19 + 5 unequal charges on the sphere S² with the Coulomb repulsion 1/r

24 classical particles lie on the unit sphere in ℝ³: 19 of kind A with charge q = 1 and 5 of kind B with charge q = 6. A pair at chord distance r has the energy qq′ times 1/r. Enclose the lowest total energy E₀.

Bounds are rounded outwards (lower ones down, upper ones up). Unless stated otherwise, gaps come from the printed bounds.

With t = x·y = 1 − r²/2, two unit charges have f(t) = 1/(2 − 2t)^(1/2). The zonal polynomials of S² are P₁ = t, P₂ = (3t² − 1)/2, P₃ = (5t³ − 3t)/2, P₄ = (35t⁴ − 30t² + 3)/8, … By the addition theorem, Σ_ij z_i z_j P_k(t_ij) ≥ 0 for any weights z.

First take z = q. Then any h = Σ c_k P_k ≤ f with c₁, c₂, … ≥ 0 gives E₀ ≥ [2401c₀ − 199h(1)]/2, as Σq = 49 and Σq² = 199. That is the Delsarte–Yudin problem for M = 2401/199 ≈ 12.065 equal particles. If their low multipoles vanished, a particle's partners would have Σ t^j = M⟨t^j⟩ − 1, with the uniform average ⟨t^j⟩, that is −1, 3.0218, −1, 1.4131, −1, 0.7236, … The best h of degree m touches f at the nodes t of their Gauss or Radau rule, with weights w, and proves 99.5 Σ w f. The table uses the unrounded t and w.
m | t (w) | f(t) | lower bound
1 | −0.090 (11.07) | 0.6772 | 745.5
2 | −1 (2.68), 0.201 (8.38) | 0.5000, 0.7910 | 793.1
3 | −0.640 (5.17), 0.392 (5.89) | 0.5522, 0.9067 | 815.8
4 | −1 (1.01), −0.445 (5.04), 0.449 (5.02) | 0.5000, 0.5882, 0.9529 | 820.7
5 | −0.990 (1.07), −0.439 (5), 0.450 (5) | 0.5013, 0.5894, 0.9536 | 820.7

A single h touches f at the same t for all pairs, whatever their charges. Instead give pairs of the kinds a and b their own h_ab = c_ab + Σ G_k[a, b] P_k ≤ f. If the matrices G_k are positive semidefinite, each multipole term T_k = ½ Σ_ij q_i q_j G_k[a_i, a_j] P_k(t_ij) is nonnegative, and E is a constant plus Σ_pairs qq′(f − h_ab) + Σ T_k. A certificate of degree 4, checked in interval arithmetic, is
h_AA = 0.85181 + 0.6345 P₁ + 0.4307 P₂ + 0.278 P₃ + 0.1299 P₄
h_AB = 0.83684 + 0.5403 P₁ + 0.3002 P₂ + 0.1344 P₃ + 0.0376 P₄
h_BB = 0.80669 + 0.4601 P₁ + 0.2093 P₂ + 0.0668 P₃ + 0.0109 P₄
The G_k pass an exact positivity test, with determinants 9.4×10⁻⁶, 2.5×10⁻⁵, 0.00051, 2.2×10⁻⁶. The constant is qq′c_ab for each pair, less ½q² Σ_k G_k[a, a] for each particle:
E₀ ≥ 171 × 0.85181 + 570 × 0.83684 + 360 × 0.80669 − 9.5 × 1.4731 − 90 × 0.7471 = 831.83326.

Semidefinite programs give the best certificates. The middle columns are the dual optimum's nearest shell with at least 0.05 partners, as t (partners), and are uncertified.
degree | A around A | A around B | B around B | lower bound | seconds
1 | 0.04 (18) | −0.067 (19) | −0.187 (4) | 747.1 | 0.09
2 | 0.382 (14.83) | 0.23 (13.37) | 0.045 (3.34) | 796.6 | 0.1
4 | 0.718 (7.82) | 0.477 (8.06) | 0.175 (2.6) | 831.87 | 0.2
6 | 0.806 (4.32) | 0.531 (8.55) | 0.144 (2.02) | 838.39 | 0.3
8 | 0.829 (2.88) | 0.583 (8.03) | 0.181 (0.66) | 840.838 | 0.5
13 | 0.829 (2.74) | 0.594 (7.76) | 0.182 (0.46) | 841.106 | 0.7
22 | 0.829 (2.74) | 0.594 (7.75) | 0.176 (0.49) | 841.108 | 1.5

The best of 800 numerical descents (point group C1) has its nearest pairs in these ranges (up to four in a row).
pairs | t (partners) | energy of all such pairs
A around A | 0.86 to 0.75 (2.95), 0.62 to 0.6 (0.42), 0.53 to 0.32 (2.42), 0.17 to −0.31 (6.11) | 145.563
A around B | 0.64 to 0.55 (6.4), 0.47 to 0.45 (0.6), 0.27 to 0.05 (3.8), −0.03 to −0.12 (1.4) | 460.536
B around B | 0.25 (0.8), −0.01 (0.4), −0.15 to −0.25 (1.6), −0.62 to −0.65 (0.8) | 235.498
So 841.108 ≤ E₀ ≤ 841.597. Relative to the correlation energy (the 259.4 saved over random positions), the gap is 8.1% with a single h of degree 5, and with matrices 36% at degree 1, 17% at 2, 3.7% at 4, 1.2% at 6, 0.29% at 8, 0.19% at 13 and 0.19% at 22.

From unrounded values, the last gap comes from f − h on AB pairs (27%), f − h on AA pairs (15%), T₅ (8%), T₂ (8%) and other terms, each no larger (42% in all). In the degree-22 certificate, the top eigenvectors of G₁, G₂, …, times the charges, weight a B 4.77, 3.67, 2.46, 1.26, 0.17, −0.72, −1.3, −1.42 times as much as an A, against the charge ratio 6.